The N1–C2 π bond order in pyrrolide from density matrices under an energy cap

Pyrrolide, C₄H₄N⁻, is the planar ring N–CH–CH–CH–CH, numbered 1 to 5 in that order. The ring atoms lie on a circle in the yz plane, with z pointing from its centre to N1 and numbers increasing from +z towards +y, and outside bonds are radial. Its bonds, and their symmetric copies, are N1–C2 = 1.35, C2–C3 = 1.41, C3–C4 = 1.42 and C–H = 1.09 Å. Ĥ is the Coulomb Hamiltonian of 6 π electrons (30 more are frozen) in 5 orbitals: π₁² π₂² π₃² of Hartree–Fock (RHF) in cc-pVDZ, and the 2 virtual π combinations closest to the STO-3G space. Its rounded integrals define a finite-basis problem, not the continuum one. Energies are in mEh, with totals counted from E(RHF) = −208.218 Eh. The Fock levels are π₁ −301 (28% on N1), π₂ −90 (36% on N1), π₃ −64 (36% each on C2 and C5), π₄ 567 (36% on N1) and π₅ 576 (36% each on C3 and C4). Percentages are uncertified weights of orbitals on atoms and, below, of vectors in excitations i → a of the RHF determinant (only the largest are listed).

ψ is the lowest of 28 ¹A₁ states (in C₂v), and A is the N1–C2 π bond order, ½(u†v + v†u) summed over spin, for their atomic p_x orbitals u and v, averaged over its C₂v images. Operators are projected on these states. Atomic orbitals are the valence STO-3G functions, projected on the active orbitals and Löwdin-orthogonalized. Enclose ⟨A⟩ in ψ by semidefinite programs over the 106 elements of the one- and two-electron density matrices, given the electron number N, the spin S and an upper bound U on the energy. Bounds are rounded outwards. Widths are taken from the printed bounds; other table entries, intermediate steps and diagnostics use unrounded values.

The one-electron matrix of A has the rounded eigenvalues −0.354, 0 (×3), 0.354. Filling the unrounded ones from either end with 3 pairs gives A₋ = −0.71 ≤ A ≤ A₊ = 0.71. Shell by shell, RHF gives 2×0.2440 (π₁) + 2×0.0708 (π₂) ≈ 0.630. Every state has ⟨O†O⟩ ≥ 0 for O ~ aa (D), a†a† (Q) and a†a (G), and ⟨O†O + OO†⟩ ≥ 0 for aaa (T1) and a†aa (T2). For O ~ a†a that keep its spin and spatial symmetry, the eigenstate ψ also obeys 4 Brillouin equations ⟨[Ĥ, O]⟩ = 0 (B) and, being the lowest, stability, ⟨[O†, [Ĥ, O]]⟩ ≥ 0 (St). So ⟨A⟩ lies between the extremes of A over all density matrices that pass these tests and have ⟨Ĥ⟩ ≤ U; no gap is needed. With U = −44.77, from full CI, verified dual solutions give these intervals, whose widths are in units of 0.0247, the distance from RHF's 0.6297 to the uncertified true 0.6050:
conditions | largest block | seconds | energy ≥ | ⟨A⟩ | width
D and occupations ≤ 2 | 9 | 0.21 | −1023 | [−0.71, 0.71] | 57
DQ | 9 | 0.22 | −95 | [0.41, 0.69] | 11
DQG | 13 | 0.38 | −48.1 | [0.564, 0.632] | 2.8
DQG + B | 13 | 0.27 | −48.1 | [0.575, 0.620] | 1.8
DQG + T1 + T2 | 63 | 1.5 | −44.803 | [0.6017, 0.6081] | 0.26
DQG + T1 + T2 + B | 63 | 1.5 | −44.803 | [0.6029, 0.6068] | 0.16

B removes 34% of the DQG width. It cannot raise the energy bound, since the relaxed set is closed under orbital rotations. T1 and T2 take the distance from that bound to U from 3.33 to 0.033, for which a square-root law predicts a width of 0.068×√(0.033/3.33) ≈ 0.0068; it is 0.0064. Keeping occupations between 0 and 2, DQG + B gives [0.567, 0.624] without D, [0.52, 0.64] without Q and [0.42, 0.65] without G.

On states of this N and S, with the squares O†O sorted by O's spin, the DQG certificates read, with rounded multipliers, A − 0.564 ⪰ 0.00572(U − Ĥ) + squares, whose mean in ψ includes 35% from singlet G, 28% from singlet Q and 15% from triplet G; and 0.632 − A ⪰ 0.00446(U − Ĥ) + squares, whose mean in ψ includes 33% from singlet G, 21% from singlet Q and 18% from triplet Q. DQG's extreme one-electron density matrices (uncertified) differ most in:
element | of A | at the minimum | in ψ | at the maximum
π₂–π₄ | 0.121 | −0.086 | 0.004 | 0.094
π₃–π₅ | 0 | −0.028 | 0.002 | 0.026
π₄ | −0.315 | 0.090 | 0.052 | 0.046
π₁–π₄ | 0.001 | 0.028 | 0.008 | −0.008
The minimum has |⟨[Ĥ, O]⟩| = 88 for the rotation of π₂ into π₄, and a violated doublet T2 condition, led by a†(π₃) a(π₂) a(π₄). The maximum has |⟨[Ĥ, O]⟩| = 88 for the rotation of π₂ into π₄, and a violated doublet T2 condition, led by a†(π₅) a(π₄) a(π₂).

Looser caps give these intervals, beside the extremes over genuine states under the same cap:
cap U | all ¹A₁ states (uncertified) | DQG | DQG + B | DQG + B + St
none | – | [−0.71, 0.71] | [−0.67, 0.68] | [−0.06, 0.68]
0 (RHF) | [0.46, 0.69] | [0.44, 0.70] | [0.47, 0.66] | [0.47, 0.66]
−43.9 (CISD) | [0.588, 0.621] | [0.560, 0.635] | [0.572, 0.622] | [0.572, 0.622]
−44.77 (full CI) | [0.6033, 0.6066] | [0.564, 0.632] | [0.575, 0.620] | [0.575, 0.620]

Under the RHF cap, DQG + B gives a narrower interval than perfect knowledge of which density matrices belong to states would. With no cap, B and St leave 52% of DQG's interval, and B alone 95%. The RHF value, 0.62968, is first excluded by DQG + B, and DQG + T1 + T2 + B proves that correlation in this space lowers ⟨A⟩ by 0.0228 to 0.0268.